Random springs in a harmonic honeycomb lattice with second neighbours: the zero-point energy

Atoms of mass 1 on the infinite honeycomb lattice with second neighbours (short bonds to first and long bonds to second neighbours) have one displacement x each. A site has 3 short bonds and 6 long bonds. A bond costs ½K(x_i − x_j)², with K = 4 (short) and 1 (long), and each site has a tether 8x². Independently, with probability 3/4, each short bond has its stiffness multiplied by 4.
Bound the quantum ground-state energy per atom, e, with ħ = 1.

Bounds and ranges, including those in percent, are rounded outwards (lower ends down, upper ends up). Gaps and other percentages come from the printed bounds.

Let ξ = 1 or 4 be the factor on a short bond's stiffness, so that ξ_k = ⟨ξᵏ⟩ = 13/4, 49/4, 193/4, 769/4. With D the force-constant matrix in mass-weighted coordinates, e = ½ tr √D per atom. This is 2.896254 to 2.896255 if every ξ = 1, and 4.086692 to 4.086693 if every ξ = 4. It is jointly concave in the ξ's and, as a trace norm, jointly convex in their square roots. By Jensen's inequality, the uniform crystal with ξ = 13/4 gives e ≤ 3.8271, and that with ξ = 49/16 = ⟨√ξ⟩² gives e ≥ 3.7591. Raising one ξ lowers D^(−1/2), and with it the slope of e in any other, so e is also concave in the probability. Two pure domains thus give e ≥ 1/4 × 2.896254 + 3/4 × 4.086692 ≥ 3.7890.

At most μ₀ = 1 mode per atom can have ω > 0. The moments μ_k = tr Dᵏ per atom are sums over closed walks on the springs. Staying on one has the weight K(1/m_i + 1/m_j), and stepping to another at the same atom ±K/m (a tether is a spring with one end fixed). Using one short bond j times brings a factor ξ_j:
μ₁ = 22 + 12ξ₁ = 61
μ₂ = 490 + 528ξ₁ + 96ξ₂ + 96ξ₁² = 4396
μ₃ = 11032 + 17640ξ₁ + 6336ξ₂ + 6048ξ₁² + 768ξ₃ + 2304ξ₁ξ₂ + 384ξ₁³ = 351826
μ₄ = 250714 + 529536ξ₁ + 281088ξ₂ + 259200ξ₁² + 67584ξ₃ + 196608ξ₁ξ₂ + 26112ξ₁³ + 6144ξ₄ + 24576ξ₁ξ₃ + 13824ξ₂² + 21504ξ₁²ξ₂ = 30029482

Now 2e sums ω over the modes, and μ_k sums ω²ᵏ. By Hölder's inequality, e ≤ ½√(μ₀μ₁) ≤ 3.9052 and e ≥ ½√(μ₁³/μ₂) ≥ 3.5928. Polynomials that are nonnegative for ω ≥ 0 and have no odd power beyond ω, summed over the modes, do better:
(ω − 6)²(ω − 9)²(ω² + 30ω + 279) = ω⁶ − 288ω⁴ + 47223ω² − 364500ω + 813564 ≥ 0, so 729000e ≤ 813564μ₀ + 47223μ₁ − 288μ₂ + μ₃, or e ≤ 3.8134.
ω(ω − 7)²(ω − 10)²(359ω³ + 12206ω² + 149111ω + 687820) = 359ω⁸ − 111882ω⁶ + 13291559ω⁴ − 906367700ω² + 3370318000ω ≥ 0, so 6740636000e ≥ 906367700μ₁ − 13291559μ₂ + 111882μ₃ − 359μ₄, or e ≥ 3.7742.

Such polynomials with n double roots need the moments up to μ_2n, and the best roots are Gauss nodes. The moments are exact, from an expansion in the fluctuations of ξ with the listed number of terms.
n | μ_2n/μ_(2n−1) | terms | e ≥ | e ≤ | gap/upper bound | seconds from n − 1 to n
2 | 85.4 | 130 | 3.780 | 3.813 | 0.87% | 0.003
3 | 91.4 | 938 | 3.8027 | 3.8080 | 0.14% | 0.007
4 | 94.7 | 6374 | 3.80656 | 3.80744 | 0.023% | 0.03
5 | 96.7 | 41696 | 3.807219 | 3.807378 | 0.0042% | 0.2
6 | 98.2 | 266537 | 3.807340 | 3.807369 | 0.00076% | 2
7 | 99.4 | 1678477 | 3.807362 | 3.807368 | 0.00016% | 11
In all, 3.807362 ≤ e ≤ 3.807368.

The random mixture lies 0.482% to 0.483% above two pure domains. At other probabilities, with n = 6:
probability | μ₁ | μ₂ | e ≥ | e ≤ | excess over domains
0.1 | 37.6 | 1578.64 | 3.024171 | 3.024178 | 0.294% to 0.295%
0.25 | 43 | 2164 | 3.212313 | 3.212328 | 0.577% to 0.579%
0.5 | 52 | 3226 | 3.515966 | 3.515991 | 0.701% to 0.703%
0.9 | 66.4 | 5149.84 | 3.976361 | 3.976391 | 0.219% to 0.221%